Two-electron density-matrix bounds for HMgS with Mg–S at 4 Å, (9e, 9o)

The model geometry is linear, with these bond lengths in Å: Mg–S 2.33; Mg–H 1.69. From there Mg–S is set to 4 Å, the pieces moving rigidly. H is the Coulomb Hamiltonian of 9 electrons in the 9 natural orbitals of a ²B₁ CASSCF/cc-pVDZ solution, with 10 inner orbitals (6 a₁, 2 b₁, 2 b₂) kept full. This finite model is defined by its integrals in double precision, and its lower bounds say nothing about the continuum.

Orbitals (C2v labels; main atomic weights; outer means beyond the valence shells):
1 (b₂): S 3pπ
2 (a₁): S 3sσ
3 (a₁): σ(Mg–H); H 1s 66%, Mg 3s 29%
4 (a₁): σ(Mg–S); S 3p 64%, Mg 3s 20%
5 (b₁): S 3pπ
6 (a₁): σ*(Mg–S); Mg 3s 37%, S 3p 36%
7 (a₁): σ*(Mg–H); Mg 3p 64%, H 1s 19%
8 (b₂), 9 (b₁): outer S dπ

The determinant Φ with occupations |222210000⟩ and unpaired spins up lies at −597.5924 hartree. E is H's lowest doublet eigenvalue, in millihartree (mEh) from there, and −E will be called the correlation energy. How closely does each positivity condition bound E, and what does it forbid?

Energy bounds are rounded outwards (lower ones down, upper ones up). The gaps and percentages that follow come from the printed numbers, and are rounded down where marked ≥.

⟨H⟩ is linear in the one- and two-electron density matrices (the moments), so its minimum under conditions that every state obeys is a lower bound, here certified in interval arithmetic. The minimizing moments are called the optimum. With annihilators a, occupations n = a†a and their total N, ⟨B†B⟩ ≥ 0 for any linear combination B of monomials aa (D), a†a† (Q) or a†a (G). For aaa (T1) or a†aa (T2), the three-electron terms cancel in ⟨B†B + BB†⟩ ≥ 0. With S_z = S = 1/2, the sum rules are ⟨X(N↑ − 5)⟩ = ⟨X(N↓ − 4)⟩ = ⟨XS₊⟩ = 0 for X = 1 or a†a. They fix 10 ↑↑, 20 ↑↓ and 6 ↓↓ electron pairs, and 6, 20 and 10 hole pairs. The 1,455 distinct moments fill blocks of these sizes.
operators | A₁ | A₂ | B₁ | B₂
D, Q, ΔS_z = 0 | 33 | 8 | 20 | 20
D, Q, ΔS_z = ±1 | 12 | 4 | 10 | 10
G, ΔS_z = 0 | 66 | 16 | 40 | 40
G, ΔS_z = ±1 | 33 | 8 | 20 | 20
T1, ΔS_z = ±1/2 | 100 | 60 | 82 | 82
T1, ΔS_z = ±3/2 | 20 | 20 | 22 | 22
T2, ΔS_z = ±1/2 | 345 | 180 | 264 | 264
T2, ΔS_z = ±3/2 | 100 | 60 | 82 | 82

H couples Φ by V = 111 mEh to a function with occupations |222012000⟩ that lies Δ = 194 above it, so those two alone reach about Δ/2 − √(V² + Δ²/4) = −50. Full CI (2,200 ²B₁ functions) gives a state Ψ with the leading weights |222210000⟩ 0.703, |222012000⟩ 0.149, |222111000⟩ 0.113, |220210200⟩ 0.0069, |220211100⟩ 0.0036, |212120001⟩ 0.0031 and occupations 1.990, 1.986, 1.968, 1.569, 0.999, 0.438, 0.028, 0.011, 0.011. Another doublet lies only about 8.8 mEh higher, so an optimum may resemble a mixture of states more than Ψ. Ψ proves E ≤ −101.189 and is numerically exact, so a lower bound's gap to that is its own slack. Among cheaper upper bounds, CISD (133 functions) gives −90.2, CISDT (541 functions) gives −96.8 and CISDTQ (1,284 functions) gives −101.007, with excitations counted by orbital occupations.

In the ladder, Pauli caps each spin orbital at one electron. An eigenvalue is the least value of a condition's mean square over B with coefficients of norm 1, and the last column has those below −10⁻⁵ of the next two conditions, at each optimum.
conditions | E ≥ | gap | gap over −E | seconds | eigenvalues
D | −5765 | 5663.811 | 5597% | 1.1 | Q −3.5, G −16
D+Pauli | −3222 | 3120.811 | 3084% | 1.2 | Q −1.0, G −6.6
DQ | −777 | 675.811 | 668% | 1.0 | G −1.7, T1 −0.50
DG | −140.6 | 39.411 | 39% | 1.2 | Q −0.14, T1 −0.15
DQG | −124.4 | 23.211 | 23% | 1.4 | T1 −0.016, T2 −0.021
DQG+T1 | −111.90 | 10.711 | 11% | 2.6 | T2 −0.0062
DQG+T2 | −101.614 | 0.425 | 0.42% | 21 | T1 −0.00046
DQG+T1+T2 | −101.578 | 0.389 | 0.38% | 22 | –

D alone lets orbital 2 [S 3sσ] hold 4.49 electrons, and Pauli closes 45% of the D gap.

The D+Pauli optimum violates Q, for example on orbital 3 [σ(Mg–H)]. For B = a†₃↑a†₃↓, B†B = (1−n₃↑)(1−n₃↓) = 1 − n₃↑ − n₃↓ + n₃↑n₃↓ has the mean 0.014 in Ψ, but −0.981 in that optimum. In all, Q closes 78% of the D+Pauli gap. Imposing this inequality alone gives E ≥ −2726, or 20% of the gain from Q.

The DQ optimum violates G, for example on orbitals 1 [S 3pπ] and 7 [σ*(Mg–H)]. For B = a†₁↓a₇↑, B†B = (1−n₁↓)n₇↑ = n₇↑ − n₁↓n₇↑ has the rounded mean 0.000 in Ψ, but −0.484 in that optimum. In all, G closes 97% of the DQ gap. Imposing this inequality alone gains next to nothing. All of G on these 2 orbitals gains next to nothing.

The DG optimum violates Q, for example on orbital 1 [S 3pπ]. For B = a†₁↑a†₁↓, B†B = (1−n₁↑)(1−n₁↓) = 1 − n₁↑ − n₁↓ + n₁↑n₁↓ has the mean 0.002 in Ψ, but −0.050 in that optimum. In all, Q closes 41% of the DG gap. Imposing this inequality alone gains next to nothing.

The DQG optimum violates T1, for example on orbitals 3 [σ(Mg–H)], 6 [σ*(Mg–S)] and 7 [σ*(Mg–H)]. For B = a₇↓a₆↓a₃↓ (braces are anticommutators), {B†, B} = n₃↓n₆↓n₇↓ + (1−n₃↓)(1−n₆↓)(1−n₇↓) = 1 − n₃↓ − n₆↓ − n₇↓ + n₃↓n₆↓ + n₃↓n₇↓ + n₆↓n₇↓ has the rounded mean 0.000 in Ψ, but −0.009 in that optimum. In all, T1 closes 54% of the DQG gap. Imposing this inequality alone gives E ≥ −124.2, or 1.6% of the gain from T1. All of T1 on these 3 orbitals gives E ≥ −123.6, or 6.4% of that gain.

The DQG optimum violates T2, for example on orbitals 1 [S 3pπ] and 8, 9 [outer S dπ]. For B = a†₉↑a₈↑a₁↑, {B†, B} = n₁↑n₈↑(1−n₉↑) + (1−n₁↑)(1−n₈↑)n₉↑ = n₉↑ + n₁↑n₈↑ − n₁↑n₉↑ − n₈↑n₉↑ has the mean 0.001 in Ψ, but −0.006 in that optimum. In all, T2 closes 98% of the DQG gap. Imposing this inequality alone gives E ≥ −123.8, or 2.6% of the gain from T2. All of T2 on these 3 orbitals gives E ≥ −123.0, or 6.1% of that gain.

The DQG+T1 optimum violates T2, for example on orbitals 1 [S 3pπ] and 8, 9 [outer S dπ]. Take B₁ = a†₈↓a₉↓a₁↑ and B₂ = a†₉↑a₈↑a₁↑.
rounded mean of | Ψ | DQG+T1
{B₁†, B₁} = n₁↑(1−n₈↓)n₉↓ + (1−n₁↑)n₈↓(1−n₉↓) = n₈↓ − n₁↑n₈↓ + n₁↑n₉↓ − n₈↓n₉↓ | 0.0044 | 0.0070
{B₂†, B₂} = n₁↑n₈↑(1−n₉↑) + (1−n₁↑)(1−n₈↑)n₉↑ | 0.0013 | −0.0001
{B₁†, B₂} = [n₁↑ + (1−n₁↑)]a†₉↑a†₉↓a₈↓a₈↑ = a†₉↑a†₉↓a₈↓a₈↑ | 0.0009 | 0.0031
The last column's −0.0001 for B₂ is already impossible, and the cross term makes it worse. For B = B₁ − 2B₂, ⟨B†B + BB†⟩ = 0.0070 − 4×0.0001 − 4×0.0031 = −0.0058, against 0.0060 in Ψ. In all, T2 closes 96% of the DQG+T1 gap. Imposing this 2×2 block alone gives E ≥ −111.79, or 1.1% of the gain from T2. All of T2 on these 3 orbitals gives E ≥ −111.41, or 4.7% of that gain.

The optima's moments, here and above, are uncertified. In this selection, n with no arrow counts both spins, and S is an orbital's spin.
rounded mean of | Ψ | DQG+T1+T2 | DQG+T1 | DQG | DQ
n₁ | 1.990 | 1.983 | 1.783 | 1.691 | 1.371
n₂ | 1.986 | 1.985 | 1.978 | 1.975 | 1.723
n₃ | 1.968 | 1.968 | 1.964 | 1.959 | 1.001
n₄ | 1.569 | 1.568 | 1.556 | 1.557 | 1.090
n₅ | 0.999 | 1.006 | 1.187 | 1.282 | 1.301
n₆ | 0.438 | 0.439 | 0.474 | 0.464 | 0.966
n₇ | 0.028 | 0.028 | 0.030 | 0.032 | 0.995
n₈ | 0.011 | 0.011 | 0.014 | 0.020 | 0.276
n₉ | 0.011 | 0.011 | 0.015 | 0.019 | 0.277
a†₆↑a†₆↓a₄↓a₄↑ | −0.329 | −0.328 | −0.316 | −0.313 | −0.273
a†₇↑a†₇↓a₃↓a₃↑ | −0.098 | −0.098 | −0.098 | −0.105 | 0.000
a†₈↑a†₈↓a₁↓a₁↑ | −0.044 | −0.044 | −0.048 | −0.049 | −0.063
S₅·S₆ | −0.058 | −0.058 | −0.050 | −0.037 | −0.027
S₄·S₅ | −0.057 | −0.056 | −0.051 | −0.049 | −0.013

So −101.578 ≤ E ≤ −101.189. CISD provably holds at least 90.2/124.4 ≥ 72.5% of the correlation energy by DQG, and 90.2/101.578 ≥ 88.7% by DQG+T1+T2.